Rydberg blockade on a 14-site patch of the triangular lattice, at detuning Δ = −1

14 atoms sit on a triangular grid of spacing 1:
 1   2   3   4   5
   6   7   8   9
10  11  12  13  14
A radius of 1.3 blockades 27 pairs. No such pair may be doubly excited. In units of half the Rabi frequency, H = −Σ σˣᵢ − Δk on the allowed configurations, where k counts excited atoms and Δ = −1. Bound the lowest energy E₀.

Bounds, including those on Hψ/ψ, ⟨k⟩ and the cliques' levels, are rounded outwards (lower ones down, upper ones up). Widths come from the printed bounds.

Keeping the blockade only inside the cliques {1}, {2,3,7}, {4,5,9}, {6,10,11}, {8,12,13}, {14} enlarges the space, which can only lower the energy. Each clique is then a superatom whose drive grows as √size, with lowest level −(−1 + √(1 + 4×3))/2 > −1.303 and −(−1 + √(1 + 4×1))/2 > −0.619, so E₀ ≥ −4×1.303 − 2×0.619 = −6.45.

Off-diagonal elements are ≤ 0, so E₀ ≥ min Hψ/ψ for any ψ > 0 (Barta). The N(k) configurations with k excitations leave at most F(k) atoms free to be excited. Take ψ = 0.48ᵏ. Then Hψ/ψ (last column) is lowest for an excited set that leaves the most free:
k | N | such a set | its free atoms | F | −k/0.48 + k − 0.48F ≥
0 | 1 | {} | {1…14} | 14 | −6.72
1 | 14 | {1} | {3,4,5,7…14} | 11 | −6.37
2 | 64 | {1,10} | {3,4,5,7,8,9,12,13,14} | 9 | −6.49
3 | 116 | {1,5,10} | {3,7,8,12,13,14} | 6 | −6.13
4 | 85 | {1,5,10,14} | {3,7,8,12} | 4 | −6.26
5 | 22 | {1,3,5,10,12} | {14} | 1 | −5.9
6 | 1 | {1,3,5,10,12,14} | {} | 0 | −6.5
So this ψ gives E₀ ≥ −6.72. From above, ψ = 0.4ᵏ weights the rows by N×0.16ᵏ, mostly k = 0 (18.48%), k = 1 (41.39%), k = 2 (30.28%), k = 3 (8.78%) and k = 4 (1.03%). The unrounded weights give ⟨k⟩ ≥ 1.326, so E₀ ≤ −(−1 + 2/0.4)⟨k⟩ ≤ −5.30.

Now let ψ be any function of k. Barta gives E₀ ≥ −6.38 if every ratio r(k) = ψ(k+1)/ψ(k) has F(k)r(k) ≤ 6.38 + k − k/r(k−1). Rounding each down:
  r(0) = 6.38/14 → 0.455
  r(1) = (6.38 + 1 − 1/0.455)/11 → 0.471
  r(2) = (6.38 + 2 − 2/0.471)/9 → 0.459
  r(3) = (6.38 + 3 − 3/0.459)/6 → 0.474
  r(4) = (6.38 + 4 − 4/0.474)/4 → 0.485
  r(5) = (6.38 + 5 − 5/0.485)/1 → 1.07
and finally 6.38 + 6 − 6/1.07 ≈ 6.8 ≥ 0. This is a tridiagonal eigenproblem with squared off-diagonals (k+1)F(k) = 14, 22, 27, 24, 20, 6. Rayleigh's upper bound replaces F(k) by its mean (k+1)N(k+1)/N(k), giving 14, 2²×64/14 ≈ 18.3, 3²×116/64 ≈ 16.3, 4²×85/116 ≈ 11.7, 5²×22/85 ≈ 6.47, 6²×1/22 ≈ 1.64.

Or each excited atom brings its own factor:
atoms | neighbours | factor | true occupation ≈
1, 5, 10, 14 | 1: {2,6} | 0.51 | 0.17
2, 4, 11, 13 | 2: {1,3,6,7} | 0.41 | 0.08
3, 12 | 3: {2,4,7,8} | 0.46 | 0.11
6, 9 | 6: {1,2,7,10,11} | 0.35 | 0.05
7, 8 | 7: {2,3,6,8,11,12} | 0.41 | 0.06
Of the 303 configurations, none is worse than the first of these three:
  {1,4,7,10,13} excited, none free: 5 − 2/0.51 − 3/0.41 ≥ −6.239
  {1,3,5,10,12,14} excited, none free: 6 − 4/0.51 − 2/0.46 ≥ −6.191
  {1,3,9,10,12} excited, none free: 5 − 2/0.51 − 2/0.46 − 1/0.35 ≥ −6.127
So E₀ ≥ −6.239, against −6.72 with one factor.

Barta's and Rayleigh's bounds, each optimized separately, with parameters counted after symmetry and widths relative to the 5.408 that driving provably gains:
  ψ(k), from the two tridiagonal eigenvalues (6 parameters): [−6.3704, −5.3135], 20%
  a factor per excited atom (5 parameters): [−6.1457, −5.4002], 14%
  × a function of k (10 parameters): [−5.6820, −5.4027], 5.2%
  × a factor per free atom (14 parameters): [−5.4480, −5.4078], 0.74%
  × pair factors at distance 2 in the blockade graph (23 parameters): [−5.4271, −5.4079], 0.36%
  eigenvector (all 303 configurations): [−5.4081, −5.4080]

Elsewhere ψ(k) gives [−3.04, −2.83] at Δ = −4, [−8.70, −6.95] at Δ = 0, [−15.90, −13.33] at Δ = 2 and [−120.31, −120.08] at Δ = 20. For large Δ the ends approach −6Δ − 6/Δ and −6Δ − 1.64/Δ.